6 to 20 fermions held together by gravity

N identical fermions move in the three-dimensional continuum at zero total momentum, with H = Σpᵢ²/2m + Σv(rᵢⱼ) over all pairs and v(r) = −1/r. Units are ħ = m = 1. All have the same spin. Bound the bottom E of the spectrum for N = 6, 7 and 20.

Bounds are rounded outwards (lower ones down, upper ones up), with each boson energy in the summary rounded up. Gaps come from the printed numbers.

Pairs. At zero total momentum H is the sum over pairs of ap² + v with a = 2/N (Hall–Post), so an even pair is above that operator's lowest even level, and an odd pair above its lowest odd one (0 if there is none). Here every pair is odd.
Stars. H is also half the sum, over each choice of a central particle, of the others moving independently around it in ap² + v with a = 1/(N − 1) (Lévy-Leblond). They must fill its levels by Pauli's rule. Let Fₙ be the sum of the lowest n states; labels such as 1p count the levels within a partial wave. A spin state with n particles then contributes [(N − n)Fₙ + nFₙ₋₁]/2.
Upper bounds come from determinants of oscillator orbitals, the lowest being exp(−r²/2s), filled in the order x, y, z, xx, xy, xz, yy, …. With Q quanta, their internal kinetic energy is (Q + (3/2)(N − 1))/2s, and their potential energy is a sum of Talmi integrals Iₖ, the means of v in the densities r²ᵏ exp(−r²/2s). As v is concave in r², any tangent α + λr² lies above it, and that solvable problem bounds E from the same side (envelope theory).

N = 6. At a = 1/3 the even and odd levels are −3/4 and −3/16. So E ≥ 15 × (−3/16) ≥ −2.82. At a = 1/5 the lowest states are at or above −5/4 (1s) and −5/16 (2s, 1p ×3), so E ≥ 3 F₅ = 3 × (−5/2) ≥ −7.50. The determinant has Q = 7 and ⟨H⟩ = 7.25/s + (29/2)I₁ − 5I₂ + (11/2)I₃. At s = 3.65, I₀, I₁, … ≈ −0.4176, −0.2784, −0.2227, −0.1909, so ⟨H⟩ ≈ 1.99 − 3.97 and E ≤ −1.98. The tangent at r = 5.61 has α ≈ −0.2674 and λ ≈ 0.002832, so E ≤ 15α + 14.5√(12λ) ≤ −1.33.

N = 7. At a = 2/7 the even and odd levels are −7/8 and −7/32. So E ≥ 21 × (−7/32) ≥ −4.60. At a = 1/6 the lowest states are at or above −3/2 (1s), −3/8 (2s, 1p ×3) and −1/6 (3s), so E ≥ 3.5 F₆ = 3.5 × (−19/6) ≥ −11.09. The determinant has Q = 9 and ⟨H⟩ = 9/s + (157/8)I₁ − (31/4)I₂ + (73/8)I₃. At s = 2.96, I₀, I₁, … ≈ −0.46376, −0.30917, −0.24734, −0.21201, so ⟨H⟩ ≈ 3.041 − 6.085 and E ≤ −3.04. The tangent at r = 5.14 has α ≈ −0.2918 and λ ≈ 0.003682, so E ≤ 21α + 18√(14λ) ≤ −2.04.

N = 20. At a = 1/10 the even and odd levels are −5/2 and −5/8. So E ≥ 190 × (−5/8) ≥ −118.8. At a = 1/19 the lowest states are at or above −19/4 (1s), −19/16 (2s, 1p ×3), −19/36 (3s, 2p ×3, 1d ×5) and −19/64 (4s, 3p ×3, 2d ×5), so E ≥ 10 F₁₉ = 10 × (−1007/64) ≥ −157.4. The determinant has Q = 45 and ⟨H⟩ = 36.75/s + (5145/32)I₁ − (1455/8)I₂ + (4795/16)I₃ − (1575/8)I₄ + (3465/32)I₅. At s = 0.739, I₀, I₁, … ≈ −0.9281, −0.6188, −0.4950, −0.4243, −0.3772, −0.3429, so ⟨H⟩ ≈ 49.73 − 99.49 and E ≤ −49.7. The tangent at r = 3 has α ≈ −0.5000 and λ ≈ 0.01852, so E ≤ 190α + 73.5√(40λ) ≤ −31.7.

Summary. The first bound puts every pair in the even level. The gap is between the best lower bound and the upper one, relative to the size of the lower bound.
N | no Pauli rule | parity | stars | upper bound | gap
6 | −11.25 | −2.82 | −7.50 | −1.98 | 30% (parity)
7 | −18.38 | −4.60 | −11.09 | −3.04 | 34% (parity)
20 | −475.0 | −118.8 | −157.4 | −49.7 | 58% (parity)
Subtracting the energy of a Gaussian state of as many bosons proves that antisymmetry costs at least −2.82 + 9.54 = 6.72 for N = 6, −4.60 + 15.59 = 10.99 for N = 7 and −118.8 + 403.1 = 284.3 for N = 20.